Temple's bound with a proved gap for an 11-site piece of the triangular lattice in the Hubbard model

The sites, with one orbital each, lie on a triangular grid:

 1       2   3
   4   5   6
 7   8   9
      10  11

The 18 nearest-neighbour bonds are 2–3, 4–5–6, 7–8–9–10–11, 1–4, 2–5, 2–6, 3–6, 4–7, 4–8, 5–8, 5–9, 6–9, 8–10 and 9–11. The Hamiltonian is H = −Σ tᵢⱼhᵢⱼ + U Σ nᵢ↑nᵢ↓, where hᵢⱼ = Σσ (c†ᵢσ cⱼσ + h.c.) hops along a bond. The hopping tᵢⱼ is 0.5 on 3–6, and 1 on the other bonds, with U = 2.

With six electrons and total spin 0, this finite lattice model has 9,075 multiplets, with energies E₀ ≤ E₁ ≤ …. We bound E₀ from both sides, using only products of the Hamiltonian with vectors.

Bounds are rounded outwards: lower ones (including Temple's ρ) down, and upper ones (the mean energies) up. Differences and percentages come from the printed numbers.

Temple's inequality says that a state with mean energy m and variance σ² gives E₀ ≥ m − σ²/(ρ − m), provided that m < ρ ≤ E₁. It follows from ⟨(H − E₀)(H − ρ)⟩ ≥ 0. A Ritz value for E₁ is an upper bound, so it can't serve as ρ. But the repulsion is positive, so no level Eⱼ falls as U grows, and at U = 0 all are known. The one-electron levels are −3.804, −1.974, −1.754, −0.289, −0.223, 0.561, 0.754, 1.062, 1.525, 2.011 and 2.132. Listing their occupations from the lowest up, the free singlets begin:

level | occupations | energy
E₀ | 222 | −15.064
E₁ | 2211 | −13.599
E₂ | 22101 | −13.533
E₃ | 2121 | −13.379
E₄ | 21201 | −13.313
E₅ | 221001 | −12.749

The free E₁ gives ρ = −13.599, but at U = 2 the best trial state has m = −13.600391, which leaves little room. So start from E₅ ≥ −12.749 and raise U in steps, with the start and the steps planned from the numerical low spectrum up to the final U. Eⱼ ≥ x means that at most j levels lie below x, so finding i of them in a window under x leaves at most j − i below the window, there and at all larger U. Residuals verify each value to 10⁻⁴ (0.2 s in all, without the planning).

U | known | eigenvalues found below that | conclusion
0.6 | E₅ ≥ −12.749 | −12.7877 | E₄ ≥ −12.788
0.75 | E₄ ≥ −12.788 | −12.8171 | E₃ ≥ −12.818
0.9 | E₃ ≥ −12.818 | −12.8323, −12.9240 | E₁ ≥ −12.925

So ρ = −12.925 is valid at U = 2, whereas such a chain from E₃ or E₄ is estimated to end near −13.47 or −13.44. The trial states are Lanczos vectors grown from the free ground singlet, which has Σ⟨nᵢ↑nᵢ↓⟩ = 0.0095 + 0.1155 + 0.0253 + 0.1552 + 0.0733 + 0.0895 + 0.0500 + 0.0880 + 0.1120 + 0.1019 + 0.0705 = 0.8907, and so m ≈ −15.064 + 2×0.8907. The tridiagonal matrix begins with −13.28, −5.48, −2.71, −1.52, 0.12 on its diagonal and 1.50, 2.85, 5.25, 5.86 beside it. Lehmann's bound is Temple's for the vector of the same Krylov space that makes it highest. Widths are shares of the 0.318 that m gains in all.

Lanczos steps | m ≥ E₀ | σ² | ρ − m | Temple | width | Lehmann | width
0 | −13.282 | 2.25 | 0.357 | −19.6 | 1987% | −19.6 | 1987%
1 | −13.560 | 0.270 | 0.635 | −13.99 | 135% | −13.95 | 123%
2 | −13.587 | 0.0750 | 0.662 | −13.71 | 39% | −13.673 | 27%
3 | −13.595 | 0.0296 | 0.670 | −13.640 | 14% | −13.624 | 9.1%
4 | −13.598 | 0.0145 | 0.673 | −13.620 | 6.9% | −13.610 | 3.8%
6 | −13.59997 | 0.00198 | 0.67497 | −13.6030 | 0.95% | −13.6017 | 0.54%
8 | −13.600295 | 0.000626 | 0.675295 | −13.60123 | 0.29% | −13.60068 | 0.12%
10 | −13.600378 | 0.000102 | 0.675378 | −13.60053 | 0.048% | −13.600453 | 0.024%
12 | −13.600391 | 0.000014 | 0.675391 | −13.600412 | 0.0066% | −13.600403 | 0.0038%

Taking E₀ ≈ −13.600391, after one step the upper bound is off by 0.040 and Temple's by 0.39. The inequality allows the admixed states to sit at ρ, 0.675 above E₀, while their typical excitation energy σ²/(m − E₀) is 0.270/0.040 ≈ 6.8. The numerical E₁ ≈ −12.292 in place of ρ would narrow Temple's last bracket by a factor of 1.94. Temple's last bound is −13.600412, and Lehmann's best gives −13.600403 ≤ E₀ ≤ −13.600391. This singlet is nondegenerate, with the next at least 0.675391 higher.